Bottom of the lowest band, from local energies, in a square lattice with plane group p4

A particle in the infinite continuum has H = −∇² + V, where

V = −2 C₁ + 5 C₂
C₁ = cos(2x − y) + cos(x + 2y)
C₂ = cos 2x cos 2y

Lengths are in units of a/2π and energies of (2πħ/a)²/2m, for a square of side a. Reciprocal vectors G = (h, j) have integer entries, and |G|² = h² + j². Bound the least energy E₀, which is measured from V's mean.

Bounds are rounded outwards (lower ones down, upper ones up). Percentages come from the printed numbers.

Term by term V ≥ −(2×2 + 5×1) = −9, and subdividing the cell proves V ≥ v = −7.48. To improve on E₀ ≥ −7.48, write H = (∇ + ∇S)†·(∇ + ∇S) + ε, with S real and periodic. Here ε = V + ∇²S − |∇S|² is the local energy of exp(−S). The first term is nonnegative and annihilates exp(−S), so min ε ≤ E₀ ≤ max ε (Barta).

Build S from C₁ and C₂. Each symmetrized wave C below has −∇²C = tC, so its coefficient in ∇Cᵢ·∇Cⱼ is that in CᵢCⱼ times (tᵢ + tⱼ − t)/2.

wave | t | size at most
C₁ | 5 | 2
C₂ | 8 | 1
C₃ = cos x + cos y | 1 | 2
C₄ = cos 3x + cos 3y | 9 | 2
C₅ = cos(3x + y) + cos(x − 3y) | 10 | 2
C₆ = cos 4x + cos 4y | 16 | 2
C₇ = cos(4x + y) + cos(x − 4y) | 17 | 2
C₈ = cos(4x − 2y) + cos(2x + 4y) | 20 | 2
C₉ = cos(4x − 3y) + cos(3x + 4y) | 25 | 2
C₁₀ = cos 4x cos 4y | 32 | 1

C₁² = 1 + C₅ + (1/2) C₈, so |∇C₁|² = 5 − (5/2) C₈
C₁C₂ = (1/4) C₃ + (1/4) C₄ + (1/4) C₇ + (1/4) C₉, so ∇C₁·∇C₂ = (3/2) C₃ + (1/2) C₄ − (1/2) C₇ − (3/2) C₉
C₂² = 1/4 + (1/4) C₆ + (1/4) C₁₀, so |∇C₂|² = 2 − 2 C₁₀

For S = s₁C₁ + s₂C₂, ε has mean −5 s₁² − 2 s₂², and its terms include C₁ times −2 − 5 s₁ and C₂ times 5 − 8 s₂.

The coefficients −0.4 and 0.625 would make ∇²S cancel V. Tuned for a term-by-term estimate, S = −0.001 C₁ + 0.62 C₂ gives
ε = −0.768805 − 1.995 C₁ + 0.04 C₂ + 0.00186 C₃ + 0.00062 C₄ − 0.00062 C₇ + 0.0000025 C₈ − 0.00186 C₉ + 0.7688 C₁₀.
The waves add up to at most 4.809 in size, so E₀ ≥ −5.58.

Tuned for the true minimum, S = −0.24 C₁ + 0.47 C₂ gives
ε = −0.7298 − 0.8 C₁ + 1.24 C₂ + 0.3384 C₃ + 0.1128 C₄ − 0.1128 C₇ + 0.144 C₈ − 0.3384 C₉ + 0.4418 C₁₀.
Subdivision proves −2.87 ≤ ε ≤ 2.9 everywhere.

Since min ε is concave in S, it can be maximized numerically, and then proved by subdivision. The listed waves join S in order of their terms' sizes in the last ε above. The shortfall is measured from the upper end of −1.7595 ≤ E₀ ≤ −1.7594, which Ritz's method and a Schur complement give in 432 fully symmetric functions (the ground state is positive, so it has that symmetry).

waves in S | rounded coefficients of C₁, C₂ | E₀ ≥ | relative shortfall | time
C₁ and C₂ | −0.24, 0.46 | −2.87 | 63% | 51 ms
+ C₃, C₉ | −0.26, 0.54 | −2.74 | 56% | 55 ms
+ C₄, C₈, C₁₀ | −0.29, 0.55 | −2.24 | 27% | 88 ms
+ C₅, C₆, C₇ | −0.31, 0.55 | −2.17 | 23% | 78 ms
+ 10 more from the previous row's ε | −0.35, 0.52 | −1.94 | 10% | 0.3 s
+ 20 more from the previous row's ε | −0.37, 0.52 | −1.809 | 2.8% | 1.4 s

Add one wave to C₁ and C₂ and optimize again, for six of the eight others. C₄ with a rounded coefficient of 0.0028 gives E₀ ≥ −2.83 (removing 3.6% of the shortfall), C₇ with −0.0019 gives −2.84 (2.7%), C₈ with 0.011 gives −2.74 (12%) and C₁₀ with 0.021 gives −2.60 (24%). C₃ and C₉ each remove little or nothing.

Second-order perturbation theory gives −2²×1/5 − 5²×(1/4)/8 ≈ −1.581, which is provably too high, by about 10% of |E₀|.